Temple and Schur bounds for Fe₄ as a square

All 4 sites are Fe³⁺ (s = 5/2). H = Σ J Sᵢ·Sⱼ over 4 bonds (model values, cm⁻¹):
J = 24 on 1–2
J = 22 on 1–4
J = 20 on 2–3, 3–4
Bound E(S), the lowest energy of total spin S, and find the ground state's spin.

Bounds are rounded outwards (lower ones down, upper ones up), and the squared elements w and the terms of Schur's sum are rounded up. Errors and differences come from the printed numbers.

With S(…) summing spins, H is H₀ = 20 S(1,3)·S(2,4) plus V = 4 S₁·S₂ + 2 S₁·S₄. If S(1,3) and S(2,4) have spins a and b, H₀ has Kambe's levels ε = −10 a(a+1) − 10 b(b+1) + 10 S(S+1). Piece by piece,
  2 S₁·S(2,4) ≥ −2×(5/2)×(5 + 1) = −30
  2 S₁·S₂ ≥ −2×(5/2)×(5/2 + 1) = −17.5
Pairs in several pieces get their full J: 2×2 = 4 on 1–2. So V ≥ −30 − 17.5 = −47.5.

By Weyl, a sector's nth level is at least its nth ε − 47.5; ρ is this bound for n = 2. Its first Kambe state has ⟨H⟩ = η ≥ E, where each bond of V adds J × projection factors × the dot product of the groups it joins. V's squared elements w to other states follow from 6j symbols, and only nonzero ones are listed. Temple gives E ≥ η − Σw/(ρ − η) if η < ρ. The Schur complement gives E ≥ L if L < ρ and Σ w/(ε − 47.5 − L) ≤ η − L.

S = 0, 6 multiplets: (a, b) = (5, 5) at ε = −600, (4, 4) at −400, (3, 3) at −240, (2, 2) at −120, …
  η = −600 + 4×(1/2)×(1/2)×(−30) + 2×(1/2)×(1/2)×(−30) = −645, and ρ = −447.5.
  To (4, 4) at −400: w = (4 − 2)²×275/144 < 7.639
  Temple: E ≥ −645 − 7.639/197.5 ≥ −645.0387.
  Schur: L = −645.0387 works, as 7.639/197.5387 ≤ 0.03868 ≤ 0.0387.

S = 1, 15 multiplets: (a, b) = (5, 5) at ε = −580, (4, 5) at −480, (5, 4) at −480, (4, 4) at −380, …
  η = −580 + 4×(1/2)×(1/2)×(−29) + 2×(1/2)×(1/2)×(−29) = −623.5, and ρ = −527.5.
  To (4, 5) at −480: w = (4 + 2)²×3/8 = 13.5
  To (5, 4) at −480: w = (4 − 2)²×3/8 = 1.5
  To (4, 4) at −380: w = (4 − 2)²×11/6 < 7.334
  Temple: E ≥ −623.5 − 22.334/96 ≥ −623.7327.
  Schur: L = −623.6934 works, as 13.5/96.1934 + 1.5/96.1934 + 7.334/196.1934 ≤ 0.14035 + 0.0156 + 0.03739 = 0.19334 ≤ 0.1934.

Diagonalization certifies −645.035535 ≤ E(0) ≤ −645.035534. Errors from that upper end, relative to η − E ≈ −645 + 645.035534 = 0.035534, with Schur and Ritz keeping the lowest Kambe states exactly:
  Weyl: ≥ −647.5 (6936%)
  Temple: ≥ −645.0387 (8.9%)
  1 state: ≥ −645.0387 (8.9%), ≤ −645 (100%)
  2 states: ≥ −645.035536 (<0.01%), ≤ −645.035523 (0.031%)
Second-order perturbation theory, −645 − 7.639/200 ≈ −645.0382, is too low by 7.5% of η − E.

For other spins Weyl gives E(2) ≥ −587.5 from (5, 5), E(3) ≥ −527.5 from (5, 5), E(4) ≥ −447.5 from (5, 5), and no less for the rest. So S = 0 is lowest, by between −623.6934 + 645.035534 = 21.342134 and −623.5 + 645.035535 = 21.535535 cm⁻¹.